Effective mass along ∇z from the ground state's density, in a tetragonal lattice with space group P4/mmm

In the infinite continuum, H = −∇² + (∇²√ρ)/√ρ has ground state √ρ, where

ρ = 1 + 0.08 C₁ + 0.25 C₂
C₁ = cos z
C₂ = cos x cos 2z + cos y cos 2z

The coordinates are the phases of the reciprocal basis vectors, in which ∇² = ∂x² + ∂y² + 0.25∂z². For small k along ∇z the lowest band is φ|k|². Bound φ = m/m*, which is also a mean-field condensate's superfluid fraction at this density.

Bounds are rounded outwards (lower ones down, upper ones up). Percentages come from the printed numbers.

For periodic u, the state √ρ exp(iκ(z + u)) has energy κ²J, where J = ⟨ρ|∇(z + u)|²⟩ is a mean over the cell. The best u is exact to order κ², so φ = min J/0.25. Term by term, 0.42 ≤ ρ ≤ 1.58, so φ ≥ 0.42. By Cauchy–Schwarz, any conserved current also gives a lower bound. A uniform one gives φ ≥ 1/⟨1/ρ⟩ ≥ 0.96, and straight streamlines (Leggett) the mean of each line's harmonic mean, φ ≥ 0.96. At fixed z, ρ averages to 1 + 0.08 cos z, so the best u(z) gives the harmonic mean of that, φ ≤ 0.997.

Any u has a residual r = ∇·ρ∇(z + u), and correcting it would lower J by exactly ⟨r (−∇·ρ∇)⁻¹ r⟩. Replacing ρ there by its extremes puts the minimum between J − R/0.42 and J − R/1.58, where R = ⟨r (−∇²)⁻¹ r⟩. These eight waves are needed, with −∇²f = tf:

wave | t | mean square
f₁ = sin z | 0.25 | 1/2
f₂ = cos x sin 2z + cos y sin 2z | 2 | 1/2
f₃ = sin 2z | 1 | 1/2
f₄ = cos x sin z + cos y sin z | 1.25 | 1/2
f₅ = cos x sin 3z + cos y sin 3z | 3.25 | 1/2
f₆ = sin 4z | 4 | 1/2
f₇ = cos x cos y sin 4z | 6 | 1/8
f₈ = cos 2x sin 4z + cos 2y sin 4z | 8 | 1/2

∇z·∇C₁ = −0.25 f₁ and ∇z·∇C₂ = −0.5 f₂. So u = 0 has r = −0.02 f₁ − 0.125 f₂ and R = 0.02²×(1/2)/0.25 + 0.125²×(1/2)/2 ≈ 0.004706, giving 0.955 ≤ φ ≤ 0.989, which gains nothing from below. Next vary u in f₁ and f₂.

−∇·(C₁∇f₁) = (1/4) f₃
−∇·(C₂∇f₁) = (1/8) f₄ + (3/8) f₅
−∇·(C₁∇f₂) = (3/4) f₄ + (5/4) f₅
−∇·(C₂∇f₂) = f₆ + 3 f₇ + f₈

With coefficients c₁ and c₂, J = 0.25 + 0.02 c₁ + 0.125 c₂ + 0.125 c₁² + c₂². Near its minimum, u = −0.08 f₁ − 0.062 f₂ has J ≈ 0.245294 and
r = −0.001 f₂ + 0.0016 f₃ + 0.00622 f₄ + 0.0137 f₅ + 0.0155 f₆ + 0.0465 f₇ + 0.0155 f₈.
Then R ≈ 0.000136 (its largest parts being 33% from f₇, 22% from f₆ and 21% from f₅), so 0.97988 ≤ φ ≤ 0.98084. The best u has the symmetry of ∇z·∇ρ, and all such waves up to a cutoff give:

symmetrized waves in u | J/0.25 ≤ | φ ≥ | φ ≤ | width/(1 − φ) | time
4 with t ≤ 2 | 0.98111 | 0.97994 | 0.98080 | 4.4% | 0.8 ms
9 with t ≤ 4 | 0.98087 | 0.98024 | 0.98070 | 2.4% | 0.7 ms
20 with t ≤ 7.25 | 0.98067 | 0.98047 | 0.98062 | 0.77% | 0.8 ms
46 with t ≤ 14 | 0.9805765 | 0.9805734 | 0.9805757 | 0.012% | 1 ms
103 with t ≤ 26 | 0.98057500 | 0.98057492 | 0.98057498 | 0.00031% | 2 ms

So 1.01980982 ≤ m*/m ≤ 1.01980989. Second order in ρ − 1 gives 1 − 0.004706/0.25, which is provably too high, by about 3.1% of 1 − φ. Along ∇x, φ lies in [0.9920, 0.9921], so that direction is lighter.

Changing the modulation gives:

ρ | second order | certified φ
1 + 0.04 C₁ + 0.125 C₂ | 0.9953 | [0.9952, 0.9953]
1 + 0.25 C₂ | 0.9844 | [0.9839, 0.9840]
1 + 0.08 C₁ | 0.9968 | [0.9967, 0.9968]